Conditions for an energy difference from 2-RDM bounds: the π electrons of maleic anhydride with its C5–O6 bond stretched to 2.85 Å

Maleic anhydride (C₄H₂O₃, SMILES O=C1C=CC(=O)O1, with its heavy atoms numbered from the left), with its C5–O6 bond stretched from 1.19 to 2.85 Å. Bond lengths in Å: O1–C2 1.19; C3–C4 1.33. We keep 8 electrons in 7 localized RHF/6-31G orbitals, and freeze the other 42. Filled in the mean field: 1 = p(O7), 2 = π(O1–C2), 3 = π(C3–C4), 4 = p(O6). Empty: 5 = p(C5), 6 = π*(C3–C4), 7 = π*(O1–C2).

H = Σ h_pq E_pq + ½ Σ (pq|rs)(E_pq E_rs − δ_qr E_ps), where E_pq = a_p†a_q + b_p†b_q, and a and b annihilate up and down electrons. Our bounds are for this finite model, defined by these rounded integrals, with h_pq = h_qp, (pq|rs) = (qp|rs) = (rs|pq) and all others zero. Repulsion integrals under 10 were replaced by their mean field. All energies are in millihartree.
h11 = −2572, h22 = −2279, h33 = −2043, h44 = −2038, h55 = −1833, h66 = −1705, h77 = −1989, h12 = −60, h13 = −48, h14 = −1, h15 = 110, h16 = −14, h17 = −31, h23 = −64, h24 = 1, h25 = −34, h26 = 10, h27 = 95, h34 = −1, h35 = −46, h36 = −35, h37 = 68, h45 = 11, h56 = 119, h57 = −19, h67 = 68
(11|11) = 686, (11|22) = 259, (11|33) = 231, (11|44) = 139, (11|55) = 382, (11|66) = 222, (11|77) = 325, (22|22) = 573, (22|33) = 209, (22|44) = 93, (22|55) = 189, (22|66) = 214, (22|77) = 520, (33|33) = 429, (33|44) = 119, (33|55) = 281, (33|66) = 453, (33|77) = 246, (44|44) = 800, (44|55) = 175, (44|66) = 117, (44|77) = 101, (55|55) = 567, (55|66) = 269, (55|77) = 221, (66|66) = 504, (66|77) = 250, (77|77) = 550
(15|15) = 60, (17|17) = 32, (27|27) = 158, (35|35) = 26, (36|36) = 132, (37|37) = 13, (56|56) = 10
(11|15) = −112, (11|16) = 14, (11|17) = 91, (11|27) = −52, (11|35) = 28, (11|37) = −18, (11|57) = −32, (22|15) = −27, (22|17) = −41, (22|23) = 13, (22|25) = 34, (22|26) = −40, (22|27) = 90, (22|36) = 31, (22|37) = −39, (22|56) = −11, (22|57) = 29, (33|13) = −12, (33|15) = 17, (33|26) = 23, (33|27) = −40, (33|35) = −37, (33|37) = 30, (33|57) = −10, (44|15) = 11, (44|35) = 13, (44|36) = −14, (44|45) = −11, (55|13) = 18, (55|15) = 51, (55|17) = 32, (55|25) = −31, (55|27) = −31, (55|35) = 65, (55|36) = −40, (55|56) = 14, (55|57) = −10, (66|13) = −16, (66|15) = 16, (66|17) = −11, (66|26) = 26, (66|27) = −38, (66|35) = −47, (66|37) = 35, (66|57) = −11, (66|67) = 12, (77|12) = 12, (77|15) = −37, (77|17) = −37, (77|23) = 23, (77|25) = 21, (77|26) = −30, (77|36) = 37, (77|37) = −44, (77|56) = −11, (77|57) = 19
(12|27) = −22, (15|17) = −23, (15|35) = 10, (15|36) = −10, (16|36) = −13, (17|57) = −11, (23|27) = −15, (23|36) = 16, (25|27) = 21, (26|27) = −15, (27|57) = 15, (27|67) = −18, (36|56) = −33, (36|67) = 24

Let Δ be the energy of the lowest triplet with 8 electrons less that of the lowest singlet with 8, which is a spin gap within these orbitals. The difference of two lower bounds only estimates Δ. A rigorous window takes each lower bound against the other state's upper bound, so its width is the sum of the two gaps. Which conditions narrow it? The variational 2-RDM (two-electron reduced density matrix) lower bound, or bootstrap, is a semidefinite program. Its unknowns are the one- and two-body moments (expectation values), and it minimizes ⟨H⟩ under conditions that the true state meets. The moments that it finds, the minimizer, need not be those of any state. They can be taken real, and averaged over spin rotations. For an open shell, averaging over rotations makes the program smaller but the bound weaker. We start with the sum rules ⟨N⟩ = 8, ⟨E_pq N⟩ = 8⟨E_pq⟩ and ⟨S²⟩ = 0 for the singlet, or ⟨N⟩ = 8, ⟨E_pq N⟩ = 8⟨E_pq⟩ and ⟨S²⟩ = 2 for the triplet, and with ⟨O†O⟩ ≥ 0 for every O that removes two electrons (the P condition), adds two (Q) or moves one (G). At each step we try further conditions, going on to larger ones, up to a limit, if none gains much. We shortlist them by their results, and from that list keep for both states the cheapest that narrows the window at least two thirds as much as the best. Where a cost differs between the states we give the larger.

For orbital 1, say, α1 = a1†a1, β1 = b1†b1, α1′ = 1 − α1, n1 = E11, m1 = 2 − n1, q1 = n1 − 1, S1 is its spin, and s1 projects on single occupation. Numbers are computed in floating point unless they are called proved. Proved bounds are rounded outwards. Unproved energies and gains can be off by 1 in their last digit, as we round them so that they add up. Working uses the printed numbers, an expectation value given without working uses the unrounded moments, and a 0 may be a small number rounded.

The upper bounds come from trial states. Their main configurations are given as the number of electrons in each orbital, with their weights rounded down.
With 8 electrons, the lowest singlet eigenvector is at −11240.007, with 2222000 91.4%, 2202020 3.5%, 2022002 3.0%, 2022101 0.24%, 0222200 0.23%, 2202110 0.18%.
With 8 electrons, the lowest triplet eigenvector is at −11098.274, with 2212010 60.8%, 2212100 16.7%, 2212001 7.2%, 1222010 2.5%, 2122001 2.0%, 2122010 1.9%.
They put Δ at 141.733.

Step 1. P, Q and G leave gaps of 3.540 and 23.390. So the difference of the two lower bounds has an error of −19.850, and the window on Δ has width 26.930.

We look at the singlet. We show a few of the moments, rounded, in units of 10⁻⁵. We mostly pick ones that differ a lot from the trial state's, or that a test below depends on.
moment | meaning | trial state | minimizer
n5 | electrons in p(C5) | 1468 | 2377
m1m3 | holes in p(O7) times holes in π(C3–C4) | 290 | 1822
m1n7 | holes in p(O7) times electrons in π*(O1–C2) | 438 | 2174
m2n7 | holes in π(O1–C2) times electrons in π*(O1–C2) | 13986 | 14593
n5n7 | electrons in p(C5) times electrons in π*(O1–C2) | 451 | 2237
E51² | a pair from p(O7) to p(C5) | −10148 | −12228
E71² | a pair from p(O7) to π*(O1–C2) | −3666 | −7070
Against the trial state, the minimizer changes the terms of H that move no electrons by +8.41. Among the others, it saves most on moving a pair from p(O7) to p(C5) (−1.25), then a pair from p(O7) to π*(O1–C2) (−1.09), then a pair from π(C3–C4) to p(C5) (−1.07).
With K = n5 + n6 + n7 electrons excited, ⟨K(K − 1)⟩/⟨K⟩ would be 1 for double excitations alone. It is 1.06 in the trial state and 1.45 in the minimizer, whose excitations come in larger bunches.

To find the numbered tests, we scan thousands of simple inequalities at the minimizer, and pick a few that it breaks, favouring short ones with a large estimated gain.

(1) X = α1′ + α2′ − α7 takes integer values, so X(X − 1) ≥ 0.
⟨½X(X − 1)⟩ = ⟨α7 + α1′α2′ − α1′α7 − α2′α7⟩ = 3886 + 285 − 543 − 3684 = −56, which is impossible. The trial state gives 95. Mixing in 56/151 ≈ 37% of the trial state would repair it, so alone it can close at most that much of the gap.

We look at the triplet. The unit is now 10⁻³.
moment | meaning | trial state | minimizer
q3 | excess electrons in π(C3–C4) | 99 | 328
s3 | π(C3–C4) singly occupied | 897 | 638
m2n7 | holes in π(O1–C2) times electrons in π*(O1–C2) | 140 | 246
S2·S3 | spin correlation of π(O1–C2) and π(C3–C4) | 2 | 28
E63² | a pair from π(C3–C4) to π*(C3–C4) | −12 | −161
Against the trial state, the minimizer changes the terms of H that move no electrons by −1.97. Among the others, it saves most on moving a pair from π(C3–C4) to π*(C3–C4) (−19.69), then a pair from π(O1–C2) to π*(O1–C2) (−19.05).

(2) The spin of π(C3–C4) can couple to π(O1–C2) only while that holds one electron, and S2·S3 is −¾ in a singlet and ¼ in a triplet. So S2·S3 ≤ ¼ s2.
⟨¼ s2 − S2·S3⟩ = ¼(77) − 28 = −8.75, which is impossible. The trial state gives 15.2. So alone it can close at most 8.75/23.95 ≈ 37% of the gap.

Erdahl's T1 condition is ⟨O†O + OO†⟩ ≥ 0 for any sum O of products of three annihilators. The three-body terms cancel.
(3) This tests the amplitude for moving an electron from π*(C3–C4) to π*(O1–C2) with the T1 operators u = a2b3a7, v = a2b3a6 and w = b2a3a7, writing (u,v) for ⟨u†v + vu†⟩.
(u,u) = ⟨α2β3α7 + α2′β3′α7′⟩ = ⟨α2′ − α2′β3 − α2′α7 + β3α7⟩ = 89 − 67 − 59 + 50 = 13
(v,v) = ⟨α2β3α6 + α2′β3′α6′⟩ = ⟨α2′ − α2′β3 − α2′α6 + β3α6⟩ = 89 − 67 − 24 + 96 = 94
(w,w) = ⟨β2α3α7 + β2′α3′α7′⟩ = ⟨β2′ − β2′α3 − β2′α7 + α3α7⟩ = 89 − 67 − 64 + 71 = 29
(u,v) = ⟨−a7†a6α2′ + a7†a6β3⟩ = −(−3) + (−43) = −40
(u,w) = ⟨−a2†b3†b2a3⟩ = 18
(v,w) = 0
For O = 2u + v − w, (O,O) = 4(13) + 94 + 29 + 4(−40) − 4(18) − 2(0) = −57, which is impossible. The trial state gives 83.

T2 is like T1, but for products of a creator followed by two annihilators. T2′ extends T2 by letting each of its two squares add its own single annihilators, on any of the same orbitals, to O. Braces limit O to some orbitals. Three sets in braces give the orbitals for each of O's three factors. We can ask that a few orbitals have a positive reduced density matrix, with only the electron numbers and spins that the other orbitals can complete. Its higher moments are new unknowns, shared with any other condition on those orbitals.
A condition's cost is its number of Lagrange multipliers: one for an equation or inequality, and r(r + 1)/2 for each spin block with r rows, which makes 3724 for P, Q and G. Its gain is the rise in the bound when we add it and solve again.
To search for good orbitals for a type of condition, we estimate the gains of many choices for one state, solve with up to three of the most promising, and list the best for that state. Other candidates may just take the orbitals of a numbered test. In all we solve with 17 conditions, and list 10.
condition | cost | singlet's gain | triplet's gain | error | width
(1) alone | 1 | 0.027 | 0.000 | −19.877 | 26.903
(2) alone | 1 | 0.000 | 0.190 | −19.660 | 26.740
T1 on {2}{3}{6,7} | 13 | 0.002 | 1.163 | −18.689 | 25.765
density matrix of {2,3} | 15 | 0.000 | 1.301 | −18.549 | 25.629
density matrix of {1,2,7} | 105 | 0.193 | 1.057 | −18.986 | 25.680
density matrix of {2,3,6} | 105 | 0.067 | 2.581 | −17.336 | 24.282
T1 on {2}{1,3,7}{1,2,6,7} | 174 | 0.418 | 3.938 | −16.330 | 22.574
T1 on {3,5,6,7} | 220 | 0.561 | 1.548 | −18.863 | 24.821
T1 on {2,3,6,7} | 220 | 0.206 | 3.377 | −16.679 | 23.347
T2′ on {2,3,6}†{2,7}{2,3,7} | 573 | 0.091 | 1.655 | −18.286 | 25.184
We keep T1 on {2}{1,3,7}{1,2,6,7}, and the gaps become 3.122 and 19.452.

Step 2. The triplet has the larger gap.
moment | meaning | trial state | minimizer
q3 | excess electrons in π(C3–C4) | 99 | 315
s3 | π(C3–C4) singly occupied | 897 | 654
q3q6 | excess electrons in π(C3–C4) times excess electrons in π*(C3–C4) | −52 | −311
E63² | a pair from π(C3–C4) to π*(C3–C4) | −12 | −156
E72² | a pair from π(O1–C2) to π*(O1–C2) | −274 | −329

The negative eigenvalues of the whole T1 matrix, over spin orbitals, add up to −350 in those units, with most weight on products of the orbitals 267 (9%), 257 (6%), 336 (6%) and 135 (5%). Those of T2 add up to −944, led by 3†27 (2%), 2†26 (2%), 6†27 (2%) and 5†27 (2%).

(4) This tests the amplitude for moving an electron from π*(C3–C4) to p(C5) with the T1 operators u = a3b3a5, v = a3b3a6 and w = a5a6b6.
(u,u) = ⟨α3β3α5 + α3′β3′α5′⟩ = ⟨1 − α3 − β3 − α5 + α3β3 + α3α5 + β3α5⟩ = 33
(v,v) = ⟨α3β3α6 + α3′β3′α6′⟩ = ⟨1 − α3 − β3 − α6 + α3β3 + α3α6 + β3α6⟩ = 18
(w,w) = ⟨α5α6β6 + α5′α6′β6′⟩ = ⟨1 − α5 − α6 − β6 + α5α6 + α5β6 + α6β6⟩ = 406
(u,v) = ⟨−a5†a6 + a5†a6α3 + a5†a6β3⟩ = −28
(u,w) = ⟨a6†b6†b3a3⟩ = −78
(v,w) = ⟨−a5†b6†b3a3⟩ = 17
For O = 6u + 6v + w, (O,O) = 36(33) + 36(18) + 406 + 72(−28) + 12(−78) + 12(17) = −506, which is impossible. The trial state gives 345. So alone it can close at most 506/851 ≈ 59% of the gap.

We solve with 13 conditions, and list 5.
condition | cost | singlet's gain | triplet's gain | error | width
(4) alone | 1 | 0.000 | 0.440 | −15.890 | 22.134
density matrix of {5,6,7} | 105 | 0.028 | 3.795 | −12.563 | 18.751
T1 on {1,3,5,6} | 220 | 0.296 | 1.958 | −14.668 | 20.320
T1 on {3,6}{5,6,7}{1,2,3,6} | 606 | 0.568 | 4.547 | −12.351 | 17.459
T2 on {5,6}†{1,2}{1,2,5,6,7} | 633 | 0.110 | 0.486 | −15.954 | 21.978
We keep the density matrix of {5,6,7}, and the gaps become 3.094 and 15.657.

Step 3. The triplet has the larger gap.
moment | meaning | trial state | minimizer
q3 | excess electrons in π(C3–C4) | 99 | 171
s3 | π(C3–C4) singly occupied | 897 | 818
s6 | π*(C3–C4) singly occupied | 691 | 616
E63² | a pair from π(C3–C4) to π*(C3–C4) | −12 | −66
E72² | a pair from π(O1–C2) to π*(O1–C2) | −274 | −324

We solve with 21 conditions, and list 8.
condition | cost | singlet's gain | triplet's gain | error | width
T2 on {1,2} | 39 | 0.000 | 0.000 | −12.563 | 18.751
density matrix of {2,5,7} | 105 | 0.373 | 1.262 | −11.674 | 17.116
T1 on {1,3,5,6} | 220 | 0.281 | 1.179 | −11.665 | 17.291
T2 on {5,6}†{2,6,7}{2,5,6,7} | 543 | 0.042 | 0.443 | −12.162 | 18.266
T2′ on {2,5,7} | 606 | 0.185 | 0.209 | −12.539 | 18.357
T1 on {1,2,5,6,7} | 875 | 0.802 | 4.332 | −9.033 | 13.617
T2 on {2,3,6,7}†{2,7}{2,5,6,7} | 1386 | 0.153 | 0.881 | −11.835 | 17.717
T2′ on {2,5,6,7}†{2,7}{2,5,6} | 1588 | 0.392 | 1.020 | −11.935 | 17.339
We keep T1 on {1,2,5,6,7}, and the gaps become 2.292 and 11.325.

Step 4. The triplet has the larger gap. The unit is now 10⁻⁴.
moment | meaning | trial state | minimizer
q3 | excess electrons in π(C3–C4) | 991 | 1512
s3 | π(C3–C4) singly occupied | 8968 | 8375
s6 | π*(C3–C4) singly occupied | 6908 | 6370
E63² | a pair from π(C3–C4) to π*(C3–C4) | −115 | −508
E72² | a pair from π(O1–C2) to π*(O1–C2) | −2744 | −3001

We solve with 19 conditions, and list 7.
condition | cost | singlet's gain | triplet's gain | error | width
T2 on {1,2,3} | 423 | 0.055 | 0.000 | −9.088 | 13.562
T1 on {1,3,5,6,7} | 875 | 0.674 | 1.757 | −7.950 | 11.186
density matrix of {1,3,5,6} | 902 | 0.605 | 2.745 | −6.893 | 10.267
T2 on {1,2,3,5}†{2,7}{2,3,6,7} | 1386 | 0.074 | 0.308 | −8.799 | 13.235
T2 on {1,3,5,6} | 2380 | 0.261 | 0.295 | −8.999 | 13.061
T1 on {1,2,3,5,6,7} | 2695 | 1.694 | 5.582 | −5.145 | 6.341
T2′ on {1,2,3,5,7}†{1,3,7}{2,3,7} | 3705 | 0.259 | 0.436 | −8.856 | 12.922
We keep T1 on {1,2,3,5,6,7}, and the gaps become 0.598 and 5.743.

Step 5. The triplet has the larger gap.
moment | meaning | trial state | minimizer
m1 | holes in p(O7) | 645 | 890
q3 | excess electrons in π(C3–C4) | 991 | 1416
s3 | π(C3–C4) singly occupied | 8968 | 8505
E51 | an electron from p(O7) to p(C5) | 583 | 637
E63² | a pair from π(C3–C4) to π*(C3–C4) | −115 | −358

We solve with 9 conditions, and list 6.
condition | cost | singlet's gain | triplet's gain | error | width
density matrix of {1,3,5,6} | 902 | 0.046 | 1.059 | −4.132 | 5.236
density matrices of {1,3,5,6} and {1,3,5,7} | 1804 | 0.187 | 1.861 | −3.471 | 4.293
T2 on {1,2,3,4} | 2380 | 0.000 | 0.000 | −5.145 | 6.341
T2 on {1,2,3,5,6,7}†{2,7}{2,5,6,7} | 3093 | 0.000 | 0.084 | −5.061 | 6.257
all of T1 | 6958 | 0.000 | 0.002 | −5.143 | 6.339
T2 on {1,2,3,5,6,7}†{2,7}{1,2,3,5,6,7} | 8745 | 0.069 | 0.449 | −4.765 | 5.823
We keep the density matrices of {1,3,5,6} and {1,3,5,7}, and the gaps become 0.411 and 3.882.

Step 6. The triplet has the larger gap.
moment | meaning | trial state | minimizer
q3 | excess electrons in π(C3–C4) | 991 | 1362
s3 | π(C3–C4) singly occupied | 8968 | 8548
q3q6 | excess electrons in π(C3–C4) times excess electrons in π*(C3–C4) | −521 | −940
E71 | an electron from p(O7) to π*(O1–C2) | 38 | 13
E63² | a pair from π(C3–C4) to π*(C3–C4) | −115 | −301

We solve with 7 conditions, and list 4.
condition | cost | singlet's gain | triplet's gain | error | width
density matrix of {2,5,6,7} | 902 | 0.036 | 0.807 | −2.700 | 3.450
T2 on {2,3,5,6,7}†{2,7}{2,5,6,7} | 2155 | 0.000 | 0.005 | −3.466 | 4.288
T1 on {1,2,4,5,6,7} | 2695 | 0.000 | 0.000 | −3.471 | 4.293
T2 on {2,3,5,6,7} | 9150 | 0.007 | 0.081 | −3.397 | 4.205
We keep the density matrix of {2,5,6,7}, and the gaps become 0.375 and 3.075.

For comparison, P, Q and G would leave 0.598 and 6.205 with all of T1 at a cost of 6958, or 0.071 and 7.030 with all of T2′ at a cost of 74781.

For the member of the multiplet with Sz = S, which S₊ annihilates, instead of the average over rotations, P, Q and G alone would cost 10675 and leave an energy gap of 3.709 for the triplet.

For the conditions that we kept, the Lagrange multipliers write H as a constant plus terms with nonnegative expectation values (a sum-of-squares certificate, too long to print). Rounding them and the trial states, checking in exact arithmetic and rounding the result outwards proves −11240.383 ≤ E(singlet) ≤ −11240.007 and −11101.350 ≤ E(triplet) ≤ −11098.274.
So 138.657 ≤ Δ ≤ 142.109.